Building Bazley's bound for ¹Σ⁺ and ³Σ⁺ in BeH₆⁸⁺ (line, R = 1.5 bohr)

Two electrons move in the continuum around fixed nuclei: Be, H(1), H(2), H(3), H(4), H(5) and H(6) lie on a line in that order, with spacing R, where R = 1.5. In atomic units Ĥ = h₁ + h₂ + 1/r₁₂, with h = −∇²/2 − 4/r_Be − 1/r_H(1) − 1/r_H(2) − 1/r_H(3) − 1/r_H(4) − 1/r_H(5) − 1/r_H(6). Energies omit the nuclear repulsion, 5·1/1.5 + 4/1.5 + 4·1/3 + 4/3 + 3·1/4.5 + 4/4.5 + 2·1/6 + 4/6 + 1/7.5 + 4/7.5 + 4/9 ≈ 12.333. The point group is C∞v, of whose rotations about the z axis only multiples of 45° are used to sort the states. In each of the sectors ¹Σ⁺ (totally symmetric) and ³Σ⁺, the levels are E₀ ≤ E₁ ≤ …, with each multiplet counted once. Which configurations carry the lower bound on E₀?

Bounds are rounded outwards (lower ones down, upper ones up). Gaps and percentages come from the printed numbers.

The states of h below −2.86 are counted by the eigenvalues above 1 of its Birman–Schwinger kernel. Expanding that in 1995 Sturmians, with a bound on the rest, shows that eigenvalue number 9 is at most 0.995, so there are only 8: 6×σ + π. Gaussian orbitals |i⟩ approximate those, and 9×σ + 2×π + δ more, marked °, allow for correlation. Bounds on their residuals prove h ≥ Σ eᵢ|i⟩⟨i| − 2.86(1 − P), where P projects on all 23. These are the main ones used below, with their radius about the centre of charge, their mean inverse distance from each kind of centre (which shows where they sit) and their e:

orbital | √⟨r²⟩ | ⟨1/r_Be⟩ | ⟨1/r_H(1)⟩ | ⟨1/r_H(2)⟩ | ⟨1/r_H(3)⟩ | ⟨1/r_H(4)⟩ | ⟨1/r_H(5)⟩ | ⟨1/r_H(6)⟩ | e
1σ | 3.17 | 4.00 | 0.67 | 0.33 | 0.22 | 0.17 | 0.13 | 0.11 | −9.645
2σ | 2.14 | 0.83 | 1.39 | 0.63 | 0.32 | 0.22 | 0.16 | 0.13 | −4.427
3σ | 1.72 | 0.38 | 0.52 | 0.99 | 0.91 | 0.50 | 0.28 | 0.19 | −3.706
4σ | 2.9 | 0.32 | 0.40 | 0.58 | 0.62 | 0.89 | 0.57 | 0.30 | −3.341
5σ | 3.9 | 1.03 | 0.46 | 0.29 | 0.20 | 0.17 | 0.13 | 0.11 | −3.284
6σ | 3.5 | 0.32 | 0.39 | 0.45 | 0.64 | 0.56 | 0.79 | 0.44 | −2.980
8σ° | 2.5 | 0.63 | 1.52 | 0.56 | 0.66 | 0.38 | 0.23 | 0.17 | −2.209
9σ° | 2.2 | 0.47 | 0.55 | 1.53 | 0.66 | 0.83 | 0.34 | 0.22 | −1.932
10σ° | 2.2 | 0.42 | 0.56 | 0.72 | 1.40 | 0.45 | 0.37 | 0.20 | −1.633
12σ° | 3.6 | 1.72 | 0.54 | 0.40 | 0.28 | 0.23 | 0.25 | 0.14 | −1.040
15σ° | 2.9 | 3.92 | 1.05 | 0.42 | 0.27 | 0.24 | 0.19 | 0.13 | 1.991

Without repulsion a configuration has its bare energy, the sum of its e. A state with an electron outside P is only known to lie above −9.645 − 2.86 = −12.505, a ceiling on every bound from these orbitals. Bazley's projection restores part of the repulsion: by Cauchy–Schwarz, 1/r₁₂ is at least the operator that is (Q r₁₂ Q)⁻¹ on a set Q of configurations and 0 elsewhere, so that replacement lowers every level. A bound is set either by an eigenvalue of the matrix inside Q or by something left outside. Q starts from the lowest configuration. Each later step adds the lowest one outside if that holds the bound down, and otherwise the one that gains most at that step. The first few give a certificate: with their bare energies D on a diagonal and a rounded matrix M ≥ Q r₁₂ Q, completing squares in D + M⁻¹ − x leaves as many negative ones as there are eigenvalues below x. That is done with the exact M⁻¹ and shown rounded, without terms under 0.0005, and rounding M and x can leave it a little below the table's row for the same configurations. The conclusions use each table's last row, and not these short certificates.

¹Σ⁺ has 15·16/2 (σ⊗σ) + 3·4/2 (π⊗π) + 1·2/2 (δ⊗δ) = 127 configurations. From above, 128 correlated Gaussians give −16.9356, which leaves 2.3544 to recover from bare (1σ)².

added to Q | its bare energy | bound set by | E₀ ≥ | recovered
(1σ)² | −9.645 − 9.645 = −19.290 | Q's matrix | −17.464 | 77.6%
1σ 5σ | −9.645 − 3.284 = −12.929 | Q's matrix | −17.429 | 79.0%
1σ 12σ° | −9.645 − 1.040 = −10.685 | Q's matrix | −17.396 | 80.4%
1σ 15σ° | −9.645 + 1.991 = −7.654 | Q's matrix | −17.348 | 82.5%
1σ 2σ | −9.645 − 4.427 = −14.072 | Q's matrix | −17.330 | 83.2%
1σ 9σ° | −9.645 − 1.932 = −11.577 | Q's matrix | −17.321 | 83.6%
1σ 8σ° | −9.645 − 2.209 = −11.854 | Q's matrix | −17.310 | 84.1%
all 127 |  | Q's matrix | −17.170 | 90.0%

For the first three, with x = −17.402:

rows of M | rows of M⁻¹, to four decimals | diagonal of D + M⁻¹ − x
0.549  −0.132  −0.095 | 1.9009  0.2162  0.1583 | 0.0129
−0.132  1.468  −0.420 | 0.2162  0.7572  0.1975 | 5.2302
−0.095  −0.420  1.714 | 0.1583  0.1975  0.6406 | 7.3576

The quadratic form is about 7.358(v₃ + 0.022v₁ + 0.027v₂)² + 5.225(v₂ + 0.041v₁)² + 0.0009v₁². Outside Q nothing is below 1σ 2σ at −14.072, so E₀ ≥ −17.402, against the table's −17.396.

³Σ⁺ has 15·14/2 (σ⊗σ) + 3·2/2 (π⊗π) = 108 configurations. From above, 256 correlated Gaussians give −13.4018, which leaves 0.6702 to recover from bare 1σ 2σ.

added to Q | its bare energy | bound set by | E₀ ≥ | recovered
1σ 2σ | −9.645 − 4.427 = −14.072 | Q's matrix | −13.460 | 91.3%
1σ 3σ | −9.645 − 3.706 = −13.351 | Q's matrix | −13.454 | 92.2%
1σ 4σ | −9.645 − 3.341 = −12.986 | Q's matrix | −13.450 | 92.8%
1σ 8σ° | −9.645 − 2.209 = −11.854 | Q's matrix | −13.446 | 93.4%
1σ 6σ | −9.645 − 2.980 = −12.625 | Q's matrix | −13.443 | 93.9%
1σ 10σ° | −9.645 − 1.633 = −11.278 | Q's matrix | −13.440 | 94.3%
1σ 15σ° | −9.645 + 1.991 = −7.654 | Q's matrix | −13.438 | 94.6%
all 108 |  | Q's matrix | −13.418 | 97.6%

For the first three, with x = −13.45:

rows of M | rows of M⁻¹, to four decimals | diagonal of D + M⁻¹ − x
1.634  −0.489  −0.237 | 0.6512  0.1041  0.0557 | 0.0292
−0.489  3.671  −1.145 | 0.1041  0.3104  0.0774 | 0.4094
−0.237  −1.145  4.911 | 0.0557  0.0774  0.2244 | 0.6884

The quadratic form is about 0.688(v₃ + 0.081v₁ + 0.112v₂)² + 0.401(v₂ + 0.244v₁)² + 0.0008v₁². Outside Q nothing is below 1σ 5σ at −12.929, so E₀ ≥ −13.45.

Taking out of the full Q every configuration with an orbital of one symmetry lowers the bounds by:

orbitals | ¹Σ⁺ | ³Σ⁺
σ | 2.120 (to bare (1σ)²) | 0.654 (to bare 1σ 2σ)
π | 0.036 | 0.003
δ | 0.001 | unused

The full bounds took 72 s. In the vector that attains each (uncertified), the slack comes from the projected repulsion and from replacing h by e. Those two parts reach from the unrounded bound up to that vector's own true energy, and so need not add up to the gap to the Gaussians' upper bound. That gap is also given relative to the ionization energy (the ion's ground energy, from a separate trial function, less this level's upper bound: −9.638 + 16.935 = 7.297 for ¹Σ⁺, −9.638 + 13.401 = 3.763 for ³Σ⁺).

sector | leading weights | true − projected repulsion | ⟨h₁ + h₂⟩ − bare | gap
¹Σ⁺ | (1σ)² 0.989, 1σ 5σ 0.0033, 1σ 2σ 0.0025 | 2.2761 − 2.0407 = 0.2354 | 0.0231 | 0.2344 (3.2%)
³Σ⁺ | 1σ 2σ 0.901, 1σ 3σ 0.088, 1σ 4σ 0.0060 | 0.5786 − 0.5749 = 0.0037 | 0.0134 | 0.0162 (0.43%)